Bounds on ground-state correlations in the t–J model on a chain with triangles and four sites per cell at n = 7/8

Spin-½ electrons move on an infinite one-dimensional lattice with sites A, B, C and D in each cell, and the operators c are projected so that no site is doubly occupied. Each cell's bonds, with the far end's cell offset in brackets, are of three types:
  α: A–B, A–C, B–D, C–D
  β: A–D
  γ: A–D(1)
Coordination numbers are 4 for A and D, and 2 for B and C.

  H = Σ_bonds [−t T_ij + J(S_i·S_j − (1/4) n_i n_j)],

with T_ij = Σ_σ (c†_iσ c_jσ + h.c.), n_i = n_i↑ + n_i↓ and S_i the spin at i. Here t = −1 and J = 0.5. There are n = 7/8 electrons per site, or 7/2 per cell, and e is the ground-state energy per site. What can be proved about ⟨S(A0)·S(D1)⟩ and ⟨n(B0)⟩ and about other local means, in any ground state averaged over the translations and point symmetries of H? Sites are named by position, so B1 is site B of cell 1.

Bounds and proved ranges are rounded outwards (lower ends down, upper ends up), and a tiny safety margin can shift even round values. Percentages and ratios come from the printed numbers.

Averaging also over spin rotations changes none of the means bounded here. The state's expectation values (moments) have the given density, and obey four more kinds of constraint. Minimizing and maximizing a mean over all symmetric moments that do so is a semidefinite program, whose dual certifies the range.

Positivity: ⟨O†O⟩ ≥ 0 for every O on one bond, and for all linear combinations of the following. Operators are taken from windows: those of radius 0 to 4, counted in bonds, around the site B0 hold 1, 3, 6, 12 and 14 sites. The largest supplies c_i. That of radius 2 supplies S_i; n_i; c†_i c_j; c_i c_j; ñ_i c_j; S_i c_j; S_i S_j; S_i c_l; ñ_i c_l. Here a pair i, j is a bond; l is two bonds from i; ñ_i = n_i − 2/3. Adjoints and all spin components are included. Positivity is also imposed for all O on the sites A0 B0 C0 D0 D1. These involve 528 moments and give e ≥ −0.6283.

Energy: a ground state lies below every trial state. Uncorrelated sites, filled at random, have energy −147/1024. A Fermi sea with one fixed spin direction on each site in a quadrupled cell (hardly any net spin, densities that differ by up to 0.30 on equivalent sites) gives e ≤ −0.4901. Matrix-product states of bond dimension 16, 40 and 100 give e ≤ −0.5987, −0.6009 and −0.6012. So the moments' energy is held below −0.6012.

Stationarity: ⟨[H, O]⟩ = 0 for every number-conserving O. A search among O of low degree gave eight independent equations with no new moments, raising the bound to −0.6280. An example follows. We write S_ij = ½ c†_i σ c_j + h.c. (σ being the Pauli matrices).
O = Σ_σ c†_iσ c_jσ − h.c., with i = B0, j = A0, gives after merging equivalent terms
  2⟨n(A0)⟩ − 2⟨n(B0)⟩ − ⟨T(A0,B0)⟩ + ⟨T(A0,D0)⟩ − ⟨T(B0,C0)⟩ − ⟨T(B0,D1)⟩ + 0.5⟨n(A0) T(B0,C0)⟩ + 0.125⟨n(B0) T(A0,C0)⟩ − 2⟨S(A0)·S(B0,C0)⟩ − 0.5⟨S(B0)·S(A0,C0)⟩ + 0.5⟨n(A0) T(B0,D0)⟩ − 0.5⟨n(B0) T(A0,D0)⟩ − 2⟨S(A0)·S(B0,D0)⟩ + 2⟨S(B0)·S(A0,D0)⟩ + 0.5⟨n(A0) T(B0,D1)⟩ + 0.125⟨n(D1) T(A0,B0)⟩ − 2⟨S(A0)·S(B0,D1)⟩ − 0.5⟨S(D1)·S(A0,B0)⟩ = 0.
Without stationarity, the moments found at the lowest and highest ⟨S(A0)·S(D1)⟩ make it 0.14 and −0.01.

Stability: the state is a ground state of H − μN for some chemical potential μ, so ⟨O†[H − μN, O]⟩ ≥ 0. This is imposed for linear combinations of one-site operators from the window of radius 2. Since μ is unknown, they have to conserve N. For Hermitian O it is the sum rule ⟨[O, [H, O]]⟩ ≥ 0:
  O = n(A0) gives −2⟨T(A0,B0)⟩ − ⟨T(A0,D0)⟩ − ⟨T(A0,D1)⟩ ≥ 0;
  O = Sᶻ(A0) gives −0.5⟨T(A0,B0)⟩ − (2/3)⟨S(A0)·S(B0)⟩ − 0.25⟨T(A0,D0)⟩ − (1/3)⟨S(A0)·S(D0)⟩ − 0.25⟨T(A0,D1)⟩ − (1/3)⟨S(A0)·S(D1)⟩ ≥ 0.

The table has the proved ranges as constraints are added, and then as some are weakened again.
constraints | ⟨S(A0)·S(D1)⟩ | ⟨n(B0)⟩ | seconds
single bonds and energy | −0.750 to 0.248 | 0.749 to 1.000 | <0.1
positivity and energy | −0.480 to −0.010 | 0.849 to 0.976 | 4
+ stationarity | −0.464 to −0.013 | 0.888 to 0.957 | 3
+ stability | −0.464 to −0.013 | 0.888 to 0.957 | 4
all four, with the mean-field ceiling −0.4901 | −0.611 to 0.185 | 0.813 to 0.981 | 3
no energy ceiling | −0.713 to 0.188 | 0.749 to 0.995 | 3
no energy ceiling and no stability | −0.715 to 0.250 | 0.749 to 1.000 | 2
For ⟨S(A0)·S(D1)⟩, stationarity narrows the range by 4.0%. With no ceiling it is 2.0 times as wide, and there stability cuts 6.6% of the range. For ⟨n(B0)⟩, stationarity narrows the range by 46%. With no ceiling it is 3.6 times as wide.

With all constraints, the proved ranges are these, beside uncertified values.
mean | bonds apart | proved range | best trial state | mean field
⟨n(B0)⟩ | 0 | 0.888 to 0.957 | 0.910 | 0.899
⟨n(A0)⟩ | 0 | 0.793 to 0.862 | 0.840 | 0.851
⟨T(A0,D1)⟩ | 1 | −0.409 to −0.099 | −0.244 | 0.000
⟨T(A0,D0)⟩ | 1 | −0.410 to −0.101 | −0.286 | −0.298
⟨T(A0,B0)⟩ | 1 | −0.239 to −0.105 | −0.198 | −0.245
⟨T(D0,D1)⟩ | 2 | −0.268 to 0.260 | 0.009 | 0.000
⟨T(B0,C0)⟩ | 2 | −0.202 to 0.218 | 0.150 | −0.202
⟨S(A0)·S(D1)⟩ | 1 | −0.464 to −0.013 | −0.225 | −0.181
⟨S(A0)·S(D0)⟩ | 1 | −0.214 to 0.177 | 0.086 | 0.174
⟨S(A0)·S(B0)⟩ | 1 | −0.353 to −0.030 | −0.234 | −0.062
⟨S(D0)·S(D1)⟩ | 2 | −0.334 to 0.115 | −0.075 | −0.179
⟨n(A0) n(D0)⟩ | 1 | 0.587 to 0.729 | 0.682 | 0.702
⟨n(A0) n(D1)⟩ | 1 | 0.586 to 0.762 | 0.682 | 0.725
⟨n(A0) n(B0)⟩ | 1 | 0.749 to 0.766 | 0.750 | 0.750
⟨n(B0) n(C0)⟩ | 2 | 0.779 to 0.914 | 0.819 | 0.798
⟨n(D0) n(D1)⟩ | 2 | 0.587 to 0.763 | 0.689 | 0.724

The sign of the spin correlation is antiferromagnetic for ⟨S(A0)·S(D1)⟩ and ⟨S(A0)·S(B0)⟩, and left open for ⟨S(A0)·S(D0)⟩ and ⟨S(D0)·S(D1)⟩. The ranges prove, for instance, ⟨n(B0)⟩ > ⟨n(A0)⟩, ⟨n(A0) n(B0)⟩ > ⟨n(A0) n(D0)⟩ and ⟨n(B0) n(C0)⟩ > ⟨n(D0) n(D1)⟩. They exclude the mean-field value of ⟨T(A0,D1)⟩ and ⟨T(A0,B0)⟩. The energy itself is known to 5.9% of the 0.4576 gained over the uncorrelated sites: −0.6280 ≤ e ≤ −0.6012.